Spectral gap of a quantum graph with 13 vertices and 16 wires

The wires are AJ, BD, FI, HL of length 1; CD, DF, EG, EH, FH, GI, IM of length 2; AB, BC, DE of length 3; AC, GK of length 4. The Hamiltonian is −d²/dx², with ψ continuous and outgoing slopes that add up to zero at each vertex, so λ₁ = 0. Bound the gap λ₂. How far does it fall when a wire is cut at its midpoint?

Bounds are rounded outwards (lower ones down, upper ones up). Percentages and ratios come from the printed bounds.

Cutting AJ, GK, HL or IM disconnects the graph, so rearrangement compares it only with an interval of the same length 35 (Nicaise): λ₂ ≥ π²/1225 ≥ 0.00805.

From above, take ψ linear on each wire, with A = −7, B = −4, C = −5, D = −2, E = 3, F = 2, G = 5, H = 3, I = 4, J = −7, K = 8, L = 3, M = 4.

wire | ℓ | ∫ψ′² | ∫ψ | ∫ψ²
AB | 3 | 3 | −33/2 | 93
AC | 4 | 1 | −24 | 436/3
AJ | 1 | 0 | −7 | 49
BC | 3 | 1/3 | −27/2 | 61
BD | 1 | 4 | −3 | 28/3
CD | 2 | 9/2 | −7 | 26
DE | 3 | 25/3 | 3/2 | 7
DF | 2 | 8 | 0 | 8/3
EG | 2 | 2 | 8 | 98/3
EH | 2 | 0 | 6 | 18
FH | 2 | 1/2 | 5 | 38/3
FI | 1 | 4 | 3 | 28/3
GI | 2 | 1/2 | 9 | 122/3
GK | 4 | 9/4 | 26 | 172
HL | 1 | 0 | 3 | 9
IM | 2 | 0 | 8 | 32
all | 35 | 461/12 | −3/2 | 2159/3

With its mean removed, λ₂ ≤ (461/12)/(2159/3 − (−3/2)²/35) = 16135/302233 ≤ 0.05339.

On all such functions, ∫ψ′² − 0.051∫ψ² has the diagonal (1.447, 1.548, 0.9303, 2.197, 1.214, 1.915, 1.114, 1.915, 1.915, 0.983, 0.182, 0.983, 0.466) and the off-diagonals −1.0085 for ℓ = 1, −0.517 for ℓ = 2, −0.3588 for ℓ = 3 and −0.284 for ℓ = 4. Of its pivots 1.45, 1.46, 0.748, 0.615, 1.01, 1.39, 0.831, 1.18, 0.236, −3.21, 0.069, 0.252, 0.055, one is negative, so these functions' gap exceeds 0.051. The rest of a general ψ vanishes at the vertices, adds its energy without a cross term, and costs at least π²/16. By Cauchy–Schwarz, 1/λ₂ ≤ 1/0.051 + 16/π², so λ₂ ≥ 0.04710. Dividing the wires into equal elements, the same two arguments give:

length | nodes | lower | upper | width/upper | time
1 | 32 | 0.05018 | 0.05045 | 0.54% | 3 ms
1/2 | 67 | 0.050223 | 0.050288 | 0.13% | 4 ms
1/4 | 137 | 0.050232 | 0.050249 | 0.034% | 10 ms
1/8 | 277 | 0.0502343 | 0.0502385 | 0.0084% | 70 ms

On a wire of length ℓ, a solution of energy k² is fixed by its end values, which allows an exact count. The number of levels below k² is Σ⌊kℓ/π⌋ plus the number of negative Gaussian pivots of the vertex matrix with diagonal Σ cot kℓ and off-diagonals −1/sin kℓ.

Here every kℓ is below π, so only the pivots count.

k | pivots, A to M | count
0.22413 | 6.44, 6.50, 3.31, 2.68, 4.45, 6.13, 3.68, 5.21, 0.839, −19.9, 0.276, 1.03, 0.00018 | 1
0.22414 | 6.44, 6.50, 3.31, 2.68, 4.45, 6.13, 3.68, 5.21, 0.838, −20.0, 0.276, 1.03, −0.00078 | 2

The count alone gives 0.0502342 ≤ λ₂ ≤ 0.0502388, and its lower bound is 6.2 times the first one. The elements' best lower and upper bounds are sharper, so in all 0.0502343 ≤ λ₂ ≤ 0.0502385.

A cut only removes a constraint, so it cannot raise λ₂. The same count is repeated for each wire that lies on a loop.

cut | trial ψ at its vertices | new λ₂ ≥ | new λ₂ ≤ | change of midpoint
DE | −2, 3 | 0.031642 | 0.031643 | −37%
DF | −2, 2 | 0.025636 | 0.025637 | −49%
AB | −7, −4 | 0.038219 | 0.038221 | −24%
CD | −5, −2 | 0.038476 | 0.038477 | −23%
AC | −7, −5 | 0.045594 | 0.045595 | −9.2%
BD | −4, −2 | 0.030658 | 0.030659 | −39%
EG | 3, 5 | 0.036423 | 0.036424 | −27%
FI | 2, 4 | 0.031900 | 0.031901 | −36%
BC | −4, −5 | 0.049698 | 0.049699 | −1.1%
FH | 2, 3 | 0.048236 | 0.048237 | −4.0%
GI | 5, 4 | 0.041455 | 0.041456 | −17%
EH | 3, 3 | 0.050207 | 0.050209 | −0.06%

Among these, the largest fall is 49%, for DF.